O(3) quantum rotors on the stacked triangular lattice

Each site of the infinite stacked triangular lattice (triangular layers directly above one another) has a unit vector n with 3 components, whose squared angular momentum L² has levels l(l + 1). A site has 6 in-plane bonds and 2 interlayer bonds.
H = ½ Σ L_i² − Σ_in-plane n_i·n_j − ½ Σ_interlayer n_i·n_j.
Bound the ground-state energy per site, e.

Bounds are rounded outwards (lower ones down, upper ones up). Gaps come from the printed bounds.

Write the coupling as −(7/2)n·γn, where the matrix γ has 1/7 on in-plane bonds and 1/14 on interlayer bonds. Then −1 ≤ γ ≤ 1, and dropping L² gives e ≥ −7/2. Next give each bond the share |γ_ij| of its ends' kinetic energy. Its ground state is rotation invariant, and there it is |γ_ij| times the pendulum L² − 7 cos θ, with cos θ = n_i·n_j, which is tridiagonal on the zonal harmonics C_l, since cos θ C_l = ((l + 1)C_(l+1) + l C_(l−1))/(2l + 1). Its off-diagonal entries are negative, so putting any positive numbers in place of the C_l bounds it by the least ratio of a row's value to its C_l. Successive ratios C_l/C_(l−1) = 0.54, 0.313, 0.198, 0.157, 1, 1, … give at least −3.783. The shares add up to ½ per site, so e ≥ −1.892.

Completing a square gives L_i² ≥ div F_i − F_i² for any tangent field F_i. For a matrix B = b(γ), let F_i be the part of (Bn)_i tangent to the sphere, and s = n_i·(Bn)_i. Then L_i² ≥ 2(B_ii − s) + s² − (Bn)_i², and s² − 2s ≥ −1. What is left of H is a quadratic form in unit vectors, which its extreme eigenvalue bounds, so
e ≥ tr b − 1/2 − ½ max(b² + 7γ),
with the trace taken per site and the maximum over −1 ≤ γ ≤ 1. Closed walks, with steps u = 1/7 and v = 1/14, give tr γ² = 6u² + 2v² = 13/98, tr γ³ = 12u³ = 12/343, tr γ⁴ = 90u⁴ + 72u²v² + 6v⁴ = 867/19208, tr γ⁵ = 360u⁵ + 240u³v² = 60/2401 and tr γ⁶ = 2040u⁶ + 2700u⁴v² + 540u²v⁴ + 20v⁶ ≈ 0.0234, while tr γ = 0.
b = 2.17 − 1.61γ has tr b = 2.17 and b² + 7γ = 4.7089 + 0.0126γ + 2.5921γ² ≤ 7.314, so e ≥ −1.987.
b = 2.64 − 1.49γ − 0.98γ² has tr b = 2.51 and b² + 7γ = 6.9696 − 0.8672γ − 2.9543γ² + 2.9204γ³ + 0.9604γ⁴ ≤ 7.029, so e ≥ −1.505.
b = 2.65 − 1.34γ − 0.7γ² − 0.45γ³ has tr b ≈ 2.54140 and b² + 7γ = 7.0225 − 0.102γ − 1.9144γ² − 0.509γ³ + 1.696γ⁴ + 0.63γ⁵ + 0.2025γ⁶ ≤ 7.026, so e ≥ −1.472.
The spherical model's b = √(7 − 7γ) has tr b ≥ 2.5852 by Gauss quadrature, so e ≥ −1.415, which is the spin-wave energy less 1/2.

From above, independent rotors with |ψ|² = exp(κ cos θ) have ⟨cos θ⟩ = m(κ) = coth κ − 1/κ and energy ¼κm − (7/2)m². At κ = 4.7, m = 0.7874 and e ≤ −1.244. The bound from a Jastrow state, |ψ|² = exp(−0.52 × potential energy), is only −0.249.

The table collects the lower bounds, by the degree of b. Gaps to −1.244 are relative to the best trial state's |e|, 1.244.
method | e ≥ | gap | seconds
single bonds | −1.892 | 52% | –
degree 1 | −1.987 | 60% | 0.006
degree 2 | −1.505 | 21% | 0.01
degree 3 | −1.472 | 18% | 0.01
degree 5 | −1.428 | 15% | 0.03
degree 8 | −1.417 | 14% | 0.09
square root | −1.415 | 14% | 0.1
So −1.415 ≤ e ≤ −1.244. Second-order perturbation theory gives −(3 × 1 + 1/4)/6 ≈ −0.542, above a trial state. Spin waves give −7/2 + 2.585 ≈ −0.92, above a trial state.

With the coupling scaled, and the better lower bound's gap relative to the size of the upper bound:
factor | e ≥ (bonds) | e ≥ (square root) | e ≤ | state | gap
1/8 | −0.0613 | −0.0146 | −0.0080 | Jastrow | 83%
1/4 | −0.2214 | −0.0824 | −0.0290 | Jastrow | 184%
1/2 | −0.697 | −0.422 | −0.285 | product | 48%
2 | −4.616 | −3.844 | −3.642 | product | 5.5%
4 | −10.518 | −9.330 | −9.090 | product | 2.6%
16 | −48.82 | −46.16 | −45.79 | product | 0.81%